The hyperfine ground state of a copper complex with 11 nuclei

A spin 1/2, S₁, has H = Σ A S₁·I (model values, MHz) with 1 × ⁶³Cu (I = 3/2, A = 15), 1 × ³¹P (I = 1/2, A = 6), 8 × ¹⁴N (I = 1, A = 4) and 1 × ¹H (I = 1/2, A = 3). Bound the lowest energy E₀.

Bounds are rounded outwards (lower ones down, upper ones up), term by term in the sums for δ. Errors come from the printed bounds.

E₀ is at least the sum of the minima of H's parts, and for spins a ≤ b a dot product lies between −a(b+1) and ab. Nucleus by nucleus, E₀ ≥ −15×(1/2)×(3/2 + 1) − 6×(1/2)×(1/2 + 1) − 8×4×(1/2)×(1 + 1) − 3×(1/2)×(1/2 + 1) = −57.5.

Call the groups' total spins S₂ to S₅. A star of bonds has no sign problem, so by Perron–Frobenius the ground state has each at its largest size, K = 3/2 for S₂, 1/2 for S₃, 8×1 = 8 for S₄ and 1/2 for S₅. Lieb–Mattis gives its total spin, S = |3/2 + 1/2 + 8 + 1/2 − 1/2| = 10. The collinear state gives E₀ ≤ −(1/2)×(15×3/2 + 6×1/2 + 4×8 + 3×1/2) = −29.5, and group by group E₀ ≥ −15×(1/2)×(3/2 + 1) − 6×(1/2)×(1/2 + 1) − 4×(1/2)×(8 + 1) − 3×(1/2)×(1/2 + 1) = −43.5.

Slice the couplings into nested layers, each with one coupling to a sum of spins S(…):
  9 S₁·S₂ ≥ −9×(1/2)×(3/2 + 1) = −11.25
  2 S₁·S(2,3) ≥ −2×(1/2)×(2 + 1) = −3
  S₁·S(2,3,4) ≥ −1×(1/2)×(10 + 1) = −5.5
  3 S₁·S(2,3,4,5) ≥ −3×(1/2)×(21/2 + 1) = −17.25
So E₀ ≥ −37.

For spin 1/2 and A > 0 the ground state has every group up and the central spin down, mixed with single flip-flops. Its energy is −ΣAK/2 − δ, where the secular equation reads δ = Σ A²K/(2ΣAK + 2δ − A). Here 2ΣAK = 118 and A²K = 15²×3/2 = 337.5, 6²×1/2 = 18, 4²×8 = 128, 3²×1/2 = 4.5. The right side falls with δ, so upper and lower bounds alternate, starting from half the largest A:
  δ ≤ 7.5 gives δ ≥ 337.5/118 + 18/127 + 128/129 + 4.5/130 ≥ 2.86 + 0.141 + 0.992 + 0.034 = 4.027
  δ ≥ 4.027 gives δ ≤ 337.5/111.054 + 18/120.054 + 128/122.054 + 4.5/123.054 ≤ 3.04 + 0.15 + 1.049 + 0.037 = 4.276
  δ ≤ 4.276 gives δ ≥ 337.5/111.552 + 18/120.552 + 128/122.552 + 4.5/123.552 ≥ 3.0254 + 0.1493 + 1.0444 + 0.0364 = 4.2555
  δ ≥ 4.2555 gives δ ≤ 337.5/111.511 + 18/120.511 + 128/122.511 + 4.5/123.511 ≤ 3.0267 + 0.1494 + 1.0449 + 0.0365 = 4.2575
So E₀ ≥ −(118/4 + 4.2575) = −33.7575, and E₀ ≤ −33.7555.

From above, couple spins of sizes a and b to c (a ⊗ b → c), step by step. In a coupled state Sᵢ acts as gᵢS(X) (projection theorem), with g = 1 at first. Joining X to Y adds the energy G times the product S(X)·S(Y), where G = Σ A gᵢgⱼ over the bonds between them:
  Align S(2,3,4,5) to 21/2: g = 1/21 for spin 1/2, 1/7 for spin 3/2 and 16/21 for spin 8.
  S₁ with S(2,3,4,5), 1/2 ⊗ 21/2 → 10: product (110 − 0.75 − 120.75)/2 = −5.75, G = 15×(1/7) + 6×(1/21) + 4×(16/21) + 3×(1/21) = 118/21, energy −1357/42.
So E₀ ≤ −1357/42, with S = 10.

Diagonalizing 5 states certifies −33.7571 ≤ E₀ ≤ −33.7570 MHz. Measured from the upper end, and relative to the 4.257 that it gains below the collinear state, the errors are 558% for nuclei, 229% for groups, 76% for layers, 0.012% for δ's lower bound on E₀ and 34% for the coupled state. At total Sᶻ = 10, ⟨Sᶻ⟩ ≈ −0.431 for S₁, 1.449 for S₂, 0.498 for S₃, 7.984 for S₄ and 0.499 for S₅, which add up to it apart from rounding.